A Delsarte–Yudin test of the axes through an eigenspace embedding of the block graph of a Steiner system S(2, 5, 61) as a ground state of 1/(r² + 2) on ℝP⁵⁹

N = 183 undirected axes in ℝ⁶⁰ act as classical particles. Two at an angle θ have the distance r = sin θ. The energy E sums 1/(r² + 2) over all 16653 pairs, and E₀ is its minimum. The candidate is the axes through the vertices of the block graph of a Steiner system S(2, 5, 61), which is distance-regular with intersection array {70, 40; 1, 25}, projected on the eigenspace 9 of its adjacency matrix and normalized.

Bounds are rounded outwards (lower ones down, upper ones up). Unlike other decimals, differences from a bound (also as percentages) use its printed value.

A vertex has 70, 112 others at graph distances 1, 2. The eigenvalue equation for the inner products t_i at distance i reads 70t₁ = 9, 1 + 29t₁ + 40t₂ = 9t₁, so they are 9/70, −5/56. Their squares sum to 61/20 over all vertices, which confirms the dimension 183/(61/20) = 60. For axes these inner products are squared.

With t = cos²θ, a pair has f(t) = 1/(3 − t). The zonal polynomials of ℝP⁵⁹ are P₁ = (60t − 1)/59, P₂ = (3968t² − 372t + 3)/3599, P₃ = (95744t³ − 21120t² + 960t − 5)/75579, … Decimals are calculated from unrounded values, and then rounded.
t | partners n | f | P₁ | P₂ | P₃
25/3136 | 112 | 3136/9383 | −409/46256 | 361/4533088 | 1.7986×10⁻⁵
81/4900 | 70 | 4900/14619 | −2/14455 | −0.00057379 | 7.3176×10⁻⁵
So E/N = ½ Σ n f = 30.44771057. The candidate's structure factors S_k = 1 + Σ n P_k are S₁ = 0, S₂ = 0.96875, S₃ = 1.0071, so it's a 1-design. Any configuration's S_k are sums of squares, and for h = Σ c_k P_k,
2E/N = 183c₀ − h(1) + Σ n (f − h) + Σ_(k≥1) c_k S_k.
A bound needs h ≤ f and c₁, c₂, … ≥ 0.

Interpolating f at its own 25/3136, 25/3136, 81/4900, 81/4900 gives Newton coefficients 3136/9383, 0.1117039872, 0.0374409698, 0.01254947342, and h = 0.3352158419 + 0.1128047717 P₁ + 0.03610038104 P₂ + 0.009906382144 P₃. It proves E₀/N ≥ 30.42523, and misses the candidate by (c₂S₂ + c₃S₃)/2 ≈ 0.0225.

With S₁ = 0 the 182 partners have the mean t = 41/3640, so Jensen's inequality suggests a tangent nearby. At t = 1/89, f = 89/266 and f′ = 7921/70756, so the tangent is h = 0.335194424 + 0.1100823016 P₁. The slack f − h = (7921/70756)(t − 1/89)²/(3 − t) is nonnegative on [0, 1). Hence E₀/N ≥ (183c₀ − h(1))/2 ≈ (183 × 0.335194424 − 15753/35378)/2, and
30.4476514 ≤ E₀/N ≤ 30.4477106.

These bounds differ by 5.92×10⁻⁵, which is 0.10% of the 0.0569 saved over random positions. Of the slack, 37.7% comes from t = 25/3136 and 62.3% from t = 81/4900.